Three-index conditions on a few orbitals: cyclic P₃H₃ with P1–P3 and P2–P3 at 2.4 Å, (8e, 8o)

The model geometry is Cs, with these bond lengths in Å: P1–P2 2.24; P1–P3, P2–P3 2.22; P1–H1, P2–H2 1.43; P3–H3 1.43. Angles: H3–P3–P1 93°, H1–P1–P3 93°. Dihedrals: P2–P3–P1–H1 −96°, H3–P3–P1–P2 about −92°. From there P1–P3 and P2–P3 are set to 2.4 Å, with the other exactly given coordinates fixed. H is the Coulomb Hamiltonian of 8 electrons in the 8 natural orbitals of a ¹A′ CASSCF/cc-pVDZ solution, with 20 inner orbitals (12 a′, 8 a″) kept full. This finite model is defined by its integrals in double precision, and its lower bounds say nothing about the continuum.

Orbitals (Cs labels; main atomic weights):
1 (a′): σ(P3–H3); H3 1s 48%, P3 3p 47%
2 (a′): σ(P1–P2); P1/P2 3p 90%
3 (a′): σ(P2–P3, P1–P3); P1/P2 3p 58%, P3 3p 39%
4 (a″): σ(P2–P3, P1–P3); P3 3p 53%, P1/P2 3p 46%
5 (a″): σ*(P2–P3, P1–P3); P1/P2 3p 59%, P3 3p 41%
6 (a′): σ*(P2–P3, P1–P3); P3 3p 49%, P1/P2 3p 41%
7 (a″): σ*(P1–P2); P1/P2 3p 82%, P1/P2 3s 12%
8 (a′): σ*(P3–H3); H3 1s 49%, P3 3p 39%

The determinant Φ with occupations |22220000⟩ lies at −1023.9466 hartree. E is H's lowest singlet eigenvalue, in millihartree (mEh) from there, and −E will be called the correlation energy. On which orbitals must T1 and T2′ be imposed to mend the DQG lower bound?

Energy bounds are rounded outwards (lower ones down, upper ones up). The gaps and percentages that follow come from the printed numbers.

⟨H⟩ is linear in the one- and two-electron density matrices (the moments), so its minimum under conditions that every state obeys is a lower bound, here certified in interval arithmetic. The minimizing moments are called the optimum. With annihilators a, occupations n = a†a and their total N, ⟨B†B⟩ ≥ 0 for any linear combination B of monomials aa (D), a†a† (Q) or a†a (G). For aaa (T1) or a†aa (T2), the three-electron terms cancel in ⟨B†B + BB†⟩ ≥ 0. T2′ is ⟨B†B + CC†⟩ ≥ 0, where C is of type a†aa and B adds single annihilators to it. The moments are spin-invariant, and obey the sum rules ⟨X(N − 8)⟩ = ⟨XS_z⟩ = 0 for X = 1 or a†a.

Full CI (900 ¹A′ functions) gives a state Ψ with the leading weights |22220000⟩ 0.915, |22111100⟩ 0.019, |22202000⟩ 0.014, |02220002⟩ 0.0096, |21121010⟩ 0.0079, |20220020⟩ 0.0076 and occupations 1.977, 1.966, 1.946, 1.937, 0.072, 0.047, 0.033, 0.023. Ψ proves E ≤ −76.254 and is numerically exact, so a lower bound's gap to that is its own slack. DQG gives E ≥ −83.93 in 0.3 s, a gap of 7.676 mEh, or 10% of the correlation energy.

Restricted to k orbitals, T1 and T2′ are matrices with one row for each operator, or k(2k² − k + 1) spin-adapted rows. The DQG optimum, with (uncertified) occupations 1.974, 1.960, 1.939, 1.926, 0.080, 0.056, 0.040, 0.026, violates them by over 10⁻⁵ on 9 of the 28 pairs, 46 of the 56 triples and 70 of the 70 quadruples of orbitals. An eigenvalue is the least value of a condition's mean square over B with coefficients of norm 1. Each line below adds the conditions on one of the most violated sets to DQG, or on all sets of a size at once, as separate matrices.
orbitals | rows | lowest eigenvalue | E ≥ | DQG gap closed
{3,8} | 14 | −0.00090 | −83.93 | 0%
{1,6} | 14 | −0.00073 | −83.93 | 0%
{2,5,7} | 48 | −0.0051 | −83.70 | 3.0%
{2,3,7} | 48 | −0.0035 | −83.75 | 2.3%
{2,6,7} | 48 | −0.0028 | −83.76 | 2.2%
{2,3,5,7} | 116 | −0.0096 | −82.56 | 18%
{2,4,6,7} | 116 | −0.0063 | −83.48 | 5.9%
{2,4,5,7} | 116 | −0.0061 | −83.63 | 3.9%
{3,4,5,6} | 116 | −0.0061 | −83.72 | 2.7%
all pairs | 392 | – | −83.92 | 0.1%
all triples | 2688 | – | −83.26 | 8.7%
all quadruples | 8120 | – | −80.78 | 41%

Now grow the best of those quadruples, 2 [σ(P1–P2)], 3 [σ(P2–P3, P1–P3)], 5 [σ*(P2–P3, P1–P3)] and 7 [σ*(P1–P2)], by adding each time the orbital that exposes the lowest eigenvalue. The DQG optimum violates T1 on the set. Take B₁ = a₇↑a₃↓a₃↑ and B₂ = a₇↑a₂↓a₂↑ (braces are anticommutators).
rounded mean of | Ψ | DQG
{B₁†, B₁} = n₃↑n₃↓n₇↑ + (1−n₃↑)(1−n₃↓)(1−n₇↑) = 1 − n₃↑ − n₃↓ − n₇↑ + n₃↑n₃↓ + n₃↑n₇↑ + n₃↓n₇↑ | 0.0214 | 0.0220
{B₂†, B₂} = n₂↑n₂↓n₇↑ + (1−n₂↑)(1−n₂↓)(1−n₇↑) | 0.0025 | 0.0007
{B₁†, B₂} = [n₇↑ + (1−n₇↑)]a†₃↑a†₃↓a₂↓a₂↑ = a†₃↑a†₃↓a₂↓a₂↑ | 0.0042 | 0.0089
In the last column the cross term's size exceeds the Cauchy–Schwarz limit √(0.0220×0.0007) = 0.0039. For B = B₁ − 2B₂, ⟨B†B + BB†⟩ = 0.0220 + 4×0.0007 − 4×0.0089 = −0.0108, against 0.0146 in Ψ.
The DQG optimum violates T2′ on the set. Take B₁ = a†₇↓a₇↑a₅↑ and B₂ = a†₃↓a₇↑a₂↑.
rounded mean of | Ψ | DQG
{B₁†, B₁} = n₅↑n₇↑(1−n₇↓) + (1−n₅↑)(1−n₇↑)n₇↓ = n₇↓ + n₅↑n₇↑ − n₅↑n₇↓ − n₇↑n₇↓ | 0.0043 | 0.0018
{B₂†, B₂} = n₂↑(1−n₃↓)n₇↑ + (1−n₂↑)n₃↓(1−n₇↑) | 0.0026 | −0.0003
{B₁†, B₂} = [n₇↑ + (1−n₇↑)]a†₃↓a†₅↑a₇↓a₂↑ = a†₃↓a†₅↑a₇↓a₂↑ | 0.0008 | 0.0038
The last column's −0.0003 for B₂ is already impossible, and the cross term makes it worse. For B = B₁ − B₂, ⟨B†B + BB†⟩ = 0.0018 − 0.0003 − 2×0.0038 = −0.0061, against 0.0053 in Ψ. With 116 rows on {2,3,5,7} (0.3 s), E ≥ −82.56: 18% of the DQG gap is closed.

Adding orbital 1, 4, 6 or 8 would expose an eigenvalue of −0.0024, −0.0086, −0.0063 or −0.0030, so 4 [σ(P2–P3, P1–P3)] is next. The previous optimum violates T1 on the enlarged set. Take B₁ = a₄↑a₃↑a₂↑ and B₂ = a₇↑a₅↑a₄↑.
rounded mean of | Ψ | optimum
{B₁†, B₁} = n₂↑n₃↑n₄↑ + (1−n₂↑)(1−n₃↑)(1−n₄↑) = 1 − n₂↑ − n₃↑ − n₄↑ + n₂↑n₃↑ + n₂↑n₄↑ + n₃↑n₄↑ | 0.9289 | 0.9347
{B₂†, B₂} = n₄↑n₅↑n₇↑ + (1−n₄↑)(1−n₅↑)(1−n₇↑) | 0.0066 | −0.0006
{B₁†, B₂} = [n₄↑ + (1−n₄↑)]a†₂↑a†₃↑a₇↑a₅↑ = a†₂↑a†₃↑a₇↑a₅↑ | 0.0335 | 0.0407
The last column's −0.0006 for B₂ is already impossible, and the cross term makes it worse. For B = B₁ − 14B₂, ⟨B†B + BB†⟩ = 0.9347 − 196×0.0006 − 28×0.0407 = −0.3225, against 1.2845 in Ψ.
The previous optimum violates T2′ on the enlarged set. Take B₁ = a†₇↓a₄↑a₃↑ and B₂ = a†₂↓a₅↑a₄↑.
rounded mean of | Ψ | optimum
{B₁†, B₁} = n₃↑n₄↑(1−n₇↓) + (1−n₃↑)(1−n₄↑)n₇↓ = n₇↓ + n₃↑n₄↑ − n₃↑n₇↓ − n₄↑n₇↓ | 0.9328 | 0.9388
{B₂†, B₂} = (1−n₂↓)n₄↑n₅↑ + n₂↓(1−n₄↑)(1−n₅↑) | 0.0091 | 0.0022
{B₁†, B₂} = −[n₄↑ + (1−n₄↑)]a†₂↓a†₃↑a₇↓a₅↑ = −a†₂↓a†₃↑a₇↓a₅↑ | −0.0502 | −0.0578
In the last column the cross term's size exceeds the Cauchy–Schwarz limit √(0.9388×0.0022) = 0.0454. For B = B₁ + 12B₂, ⟨B†B + BB†⟩ = 0.9388 + 144×0.0022 − 24×0.0578 = −0.1316, against 1.0384 in Ψ. With 230 rows on {2,3,4,5,7} (0.4 s), E ≥ −82.04: 25% of the DQG gap is closed.

Adding orbital 1, 6 or 8 would expose an eigenvalue of −0.0041, −0.0095 or −0.0043, so 6 [σ*(P2–P3, P1–P3)] is next. The previous optimum violates T1 on the enlarged set. Take B₁ = a₇↑a₆↑a₅↑, B₂ = a₇↑a₄↑a₃↑ and B₃ = a₆↑a₃↑a₂↑.
rounded mean of | Ψ | optimum
{B₁†, B₁} = n₅↑n₆↑n₇↑ + (1−n₅↑)(1−n₆↑)(1−n₇↑) = 1 − n₅↑ − n₆↑ − n₇↑ + n₅↑n₆↑ + n₅↑n₇↑ + n₆↑n₇↑ | 0.9289 | 0.9303
{B₂†, B₂} = n₃↑n₄↑n₇↑ + (1−n₃↑)(1−n₄↑)(1−n₇↑) | 0.0135 | 0.0148
{B₃†, B₃} = n₂↑n₃↑n₆↑ + (1−n₂↑)(1−n₃↑)(1−n₆↑) | 0.0066 | 0.0036
{B₁†, B₂} = [n₇↑ + (1−n₇↑)]a†₅↑a†₆↑a₄↑a₃↑ = a†₅↑a†₆↑a₄↑a₃↑ | 0.0294 | 0.0292
{B₁†, B₃} = −[n₆↑ + (1−n₆↑)]a†₅↑a†₇↑a₃↑a₂↑ = −a†₅↑a†₇↑a₃↑a₂↑ | −0.0335 | −0.0383
{B₂†, B₃} = −[n₃↑ + (1−n₃↑)]a†₄↑a†₇↑a₆↑a₂↑ = −a†₄↑a†₇↑a₆↑a₂↑ | 0.0057 | 0.0079
For B = B₁ − 6B₂ + 11B₃, the last column gives ⟨B†B + BB†⟩ = 0.9303 + 36×0.0148 + 121×0.0036 − 12×0.0292 − 22×0.0383 − 132×0.0079 = −0.3371, against 0.3713 in Ψ.
The previous optimum violates T2′ on the enlarged set. Take B₁ = a†₄↓a₅↑a₃↑ and B₂ = a†₄↓a₆↑a₄↑.
rounded mean of | Ψ | optimum
{B₁†, B₁} = n₃↑(1−n₄↓)n₅↑ + (1−n₃↑)n₄↓(1−n₅↑) = n₄↓ − n₃↑n₄↓ + n₃↑n₅↑ − n₄↓n₅↑ | 0.0241 | 0.0288
{B₂†, B₂} = n₄↑(1−n₄↓)n₆↑ + (1−n₄↑)n₄↓(1−n₆↑) | 0.0146 | 0.0095
{B₁†, B₂} = [(1−n₄↓) + n₄↓]a†₃↑a†₅↑a₆↑a₄↑ = a†₃↑a†₅↑a₆↑a₄↑ | −0.0169 | −0.0179
In the last column the cross term's size exceeds the Cauchy–Schwarz limit √(0.0288×0.0095) = 0.0165. For B = B₁ + 2B₂, ⟨B†B + BB†⟩ = 0.0288 + 4×0.0095 − 4×0.0179 = −0.0048, against 0.0149 in Ψ. With 402 rows on {2,3,4,5,6,7} (0.7 s), E ≥ −79.95: 52% of the DQG gap is closed.

Adding orbital 1 or 8 would expose an eigenvalue of −0.0049 or −0.0051, so 8 [σ*(P3–H3)] is next. With 644 rows on {2,3,4,5,6,7,8} (1.6 s), E ≥ −79.23: 61% of the DQG gap is closed.

Orbital 1 [σ(P3–H3)] comes last. With 968 rows on {1,2,3,4,5,6,7,8} (3.9 s), E ≥ −76.691: 94% of the DQG gap is closed, and 0.437 mEh (0.57% of the correlation energy) is left.

Leaving one orbital out loses part of the full gain, from DQG to T1 and T2′ on all orbitals:
orbital | occupation in Ψ | E ≥ | share of the full gain lost
1 [σ(P3–H3)] | 1.977 | −79.23 | 35%
2 [σ(P1–P2)] | 1.966 | −80.41 | 51%
3 [σ(P2–P3, P1–P3)] | 1.946 | −81.24 | 63%
4 [σ(P2–P3, P1–P3)] | 1.937 | −80.18 | 48%
5 [σ*(P2–P3, P1–P3)] | 0.072 | −80.97 | 59%
6 [σ*(P2–P3, P1–P3)] | 0.047 | −80.31 | 50%
7 [σ*(P1–P2)] | 0.033 | −79.78 | 43%
8 [σ*(P3–H3)] | 0.023 | −79.06 | 33%

So 6 of the 8 orbitals, with 42% of the rows, bring 55% of what all 8 gain.